Anticommuting sets for eight Pauli strings on four qubits

Each site has a spin ½ with Pauli matrices X, Y, Z, and a string is a product of these. Enclose the lowest eigenvalue E₀ of
  (a) H = Z₁ − 4Y₁ + 3X₃ − Y₁Z₃ + 2X₂Z₃ + 2Y₃X₄ − 2Z₂X₃Z₄ − 4X₂Z₃Y₄
  (b) H = −2Z₁ + Y₁ − X₃ − 3Y₁Z₃ + X₂Z₃ − 3Y₃X₄ − 3Z₂X₃Z₄ + 2X₂Z₃Y₄
  (c) H = −3Z₁ + Y₁ + 3X₃ − 2Y₁Z₃ − 2X₂Z₃ − Y₃X₄ + Z₂X₃Z₄ − 3X₂Z₃Y₄

Bounds are rounded outwards (lower ones down, upper ones up). Percentages come from the rounded numbers as printed.

(a) Giving each term its own lowest eigenvalue, E₀ ≥ −19. These terms anticommute:
  Z₁ with Y₁, Y₁Z₃
  X₃ with Y₁Z₃, X₂Z₃, Y₃X₄, X₂Z₃Y₄
  Y₁Z₃ with Y₃X₄, Z₂X₃Z₄
  X₂Z₃ with Y₃X₄
  Z₂X₃Z₄ with X₂Z₃Y₄
A sum Σ aP of mutually anticommuting strings squares to Σ a², so it is at least −√(Σ a²). Splitting the terms into such groups,
  Z₁ − 4Y₁ ≥ −√(1 + 16) = −√17
  3X₃ + 2X₂Z₃ + 2Y₃X₄ ≥ −√(9 + 4 + 4) = −√17
  −2Z₂X₃Z₄ − 4X₂Z₃Y₄ ≥ −√(4 + 16) = −2√5
  −Y₁Z₃ ≥ −1
and E₀ ≥ −1 − 2√5 − 2√17 ≥ −13.7184.

Putting a = ⟨P⟩ gives Σ⟨P⟩² ≤ 1 on any such set. These inequalities can be added with weights, even where the sets overlap. The weighted sets
  6 × {Z₁, Y₁}
  2 × {X₃, Y₁Z₃, Y₃X₄}
  4 × {X₃, X₂Z₃, Y₃X₄}
  2 × {X₃, X₂Z₃Y₄}
  5 × {Z₂X₃Z₄, X₂Z₃Y₄}
add up to 6⟨Z₁⟩² + 6⟨Y₁⟩² + 8⟨X₃⟩² + 2⟨Y₁Z₃⟩² + 4⟨X₂Z₃⟩² + 6⟨Y₃X₄⟩² + 5⟨Z₂X₃Z₄⟩² + 7⟨X₂Z₃Y₄⟩² ≤ 19. By Cauchy–Schwarz, with each squared coupling divided by its coefficient in that sum,
  ⟨H⟩² ≤ 19·(1/6 + 16/6 + 9/8 + 1/2 + 4/4 + 4/6 + 4/5 + 16/7) = 49001/280,
so E₀ ≥ −13.2289.

For an upper bound, take these blocks side by side (unnormalized, with Z = 1 on ↑):
  −4i|↑⟩ + 5|↓⟩ on site 1, with ⟨Y₁⟩ = 40/41, ⟨Z₁⟩ = −9/41
  4|↑↑↑⟩ − 6i|↑↑↓⟩ − 2|↑↓↑⟩ + i|↑↓↓⟩ − 7|↓↑↑⟩ + 4i|↓↑↓⟩ + 4|↓↓↑⟩ + 2i|↓↓↓⟩ on sites 2, 3 and 4, with ⟨X₃⟩ = −34/71, ⟨Z₃⟩ = 46/71, ⟨X₂Z₃⟩ = −46/71, ⟨Y₃X₄⟩ = −38/71, ⟨X₂Z₃Y₄⟩ = 58/71, ⟨Z₂X₃Z₄⟩ = 34/71
A term's mean is the product of its parts' means in the blocks. This gives ⟨H⟩ = −9/41 − 4·(40/41) + 3·(−34/71) − (40/41)·(46/71) + 2·(−46/71) + 2·(−38/71) − 2·(34/71) − 4·(58/71) ≤ −12.7822.

Hence −13.2289 ≤ E₀ ≤ −12.7822, a gap of 3.5% of the trial energy's depth below the spectrum's mean (at 0). Numerically (uncertified) E₀ ≈ −12.8068, so the lower bound has 94% of the slack. In the numerical ground state the sets have Σ⟨P⟩² ≈ 1.00, 0.91, 0.94, 0.87, 0.92. Equality in the bound would need, among other things, ⟨X₃⟩ ≈ −0.54, ⟨Z₂X₃Z₄⟩ ≈ 0.57 and ⟨Y₁Z₃⟩ ≈ 0.72, where that state has −0.44, 0.49 and 0.68.

(b) Term by term, E₀ ≥ −16. Grouping the terms,
  −2Z₁ + Y₁ ≥ −√(4 + 1) = −√5
  −X₃ − 3Y₁Z₃ − 3Y₃X₄ ≥ −√(1 + 9 + 9) = −√19
  −3Z₂X₃Z₄ + 2X₂Z₃Y₄ ≥ −√(9 + 4) = −√13
  X₂Z₃ ≥ −1
and E₀ ≥ −1 − √5 − √13 − √19 ≥ −11.2006.

The weighted sets
  3 × {Z₁, Y₁}
  2 × {Z₁, Y₁Z₃}
  5 × {X₃, Y₁Z₃, Y₃X₄}
  3 × {X₃, X₂Z₃, Y₃X₄}
  2 × {Y₁Z₃, Z₂X₃Z₄}
  6 × {Z₂X₃Z₄, X₂Z₃Y₄}
add up to 5⟨Z₁⟩² + 3⟨Y₁⟩² + 8⟨X₃⟩² + 9⟨Y₁Z₃⟩² + 3⟨X₂Z₃⟩² + 8⟨Y₃X₄⟩² + 8⟨Z₂X₃Z₄⟩² + 6⟨X₂Z₃Y₄⟩² ≤ 21. By Cauchy–Schwarz,
  ⟨H⟩² ≤ 21·(4/5 + 1/3 + 1/8 + 9/9 + 1/3 + 9/8 + 9/8 + 4/6) = 4627/40,
so E₀ ≥ −10.7553.

For an upper bound, take these blocks side by side:
  2|↑⟩ − i|↓⟩ on site 1, with ⟨Y₁⟩ = −4/5, ⟨Z₁⟩ = 3/5
  4|↑↑↑⟩ − 3i|↑↑↓⟩ + 7|↑↓↑⟩ + 5i|↑↓↓⟩ + |↓↑↑⟩ + i|↓↑↓⟩ + 2|↓↓↑⟩ + 5i|↓↓↓⟩ on sites 2, 3 and 4, with ⟨X₃⟩ = 4/13, ⟨Z₃⟩ = ⟨X₂Z₃⟩ = −38/65, ⟨Y₃X₄⟩ = 44/65, ⟨X₂Z₃Y₄⟩ = −44/65, ⟨Z₂X₃Z₄⟩ = 46/65
This gives ⟨H⟩ = −2·(3/5) − 4/5 − 4/13 − 3·(−4/5)·(−38/65) − 38/65 − 3·(44/65) − 3·(46/65) + 2·(−44/65) = −3186/325 ≤ −9.8030.

Hence −10.7553 ≤ E₀ ≤ −9.8030, a gap of 9.7% of the trial energy's depth below the spectrum's mean (at 0). Numerically E₀ ≈ −10.0295, so the lower bound has 76% of the slack. In the ground state the sets have Σ⟨P⟩² ≈ 0.93, 0.75, 0.87, 0.89, 0.74, 0.94. Equality in the bound would need, among other things, ⟨Y₁Z₃⟩ ≈ 0.65, ⟨Z₁⟩ ≈ 0.78 and ⟨X₂Z₃⟩ ≈ −0.65, where that state has 0.49, 0.71 and −0.52.

(c) Term by term, E₀ ≥ −16. Grouping the terms,
  −3Z₁ + Y₁ ≥ −√(9 + 1) = −√10
  3X₃ − 3X₂Z₃Y₄ ≥ −√(9 + 9) = −3√2
  −2Y₁Z₃ + Z₂X₃Z₄ ≥ −√(4 + 1) = −√5
  −2X₂Z₃ − Y₃X₄ ≥ −√(4 + 1) = −√5
and E₀ ≥ −3√2 − 2√5 − √10 ≥ −11.8771.

The weighted sets
  2 × {Z₁, Y₁}
  4 × {Z₁, Y₁Z₃}
  4 × {X₃, X₂Z₃, Y₃X₄}
  3 × {X₃, X₂Z₃Y₄}
  2 × {Z₂X₃Z₄, X₂Z₃Y₄}
add up to 6⟨Z₁⟩² + 2⟨Y₁⟩² + 7⟨X₃⟩² + 4⟨Y₁Z₃⟩² + 4⟨X₂Z₃⟩² + 4⟨Y₃X₄⟩² + 2⟨Z₂X₃Z₄⟩² + 5⟨X₂Z₃Y₄⟩² ≤ 15. By Cauchy–Schwarz,
  ⟨H⟩² ≤ 15·(9/6 + 1/2 + 9/7 + 4/4 + 4/4 + 1/4 + 1/2 + 9/5) = 3291/28,
so E₀ ≥ −10.8414.

For an upper bound, take these blocks side by side:
  3|↑⟩ − i|↓⟩ on site 1, with ⟨Y₁⟩ = −3/5, ⟨Z₁⟩ = 4/5
  −i|↑↑↑⟩ + |↑↑↓⟩ + 5i|↑↓↑⟩ − 4|↑↓↓⟩ − 2|↓↑↓⟩ − 4i|↓↓↑⟩ + 5|↓↓↓⟩ on sites 2, 3 and 4, with ⟨X₃⟩ = −19/44, ⟨Z₃⟩ = −19/22, ⟨X₂Z₃⟩ = 19/22, ⟨Y₃X₄⟩ = 9/44, ⟨X₂Z₃Y₄⟩ = 39/44, ⟨Z₂X₃Z₄⟩ = −1/4
This gives ⟨H⟩ = −3·(4/5) − 3/5 + 3·(−19/44) − 2·(−3/5)·(−19/22) − 2·(19/22) − 9/44 − 1/4 − 3·(39/44) = −1119/110 ≤ −10.1727.

Hence −10.8414 ≤ E₀ ≤ −10.1727, a gap of 6.6% of the trial energy's depth below the spectrum's mean (at 0). Numerically E₀ ≈ −10.2637, so the lower bound has 86% of the slack. In the ground state the sets have Σ⟨P⟩² ≈ 0.98, 0.91, 0.96, 0.94, 0.84. Equality in the bound would need, among other things, ⟨X₃⟩ ≈ −0.59, ⟨Z₂X₃Z₄⟩ ≈ −0.69 and ⟨Y₁Z₃⟩ ≈ 0.69, where that state has −0.46, −0.35 and 0.57.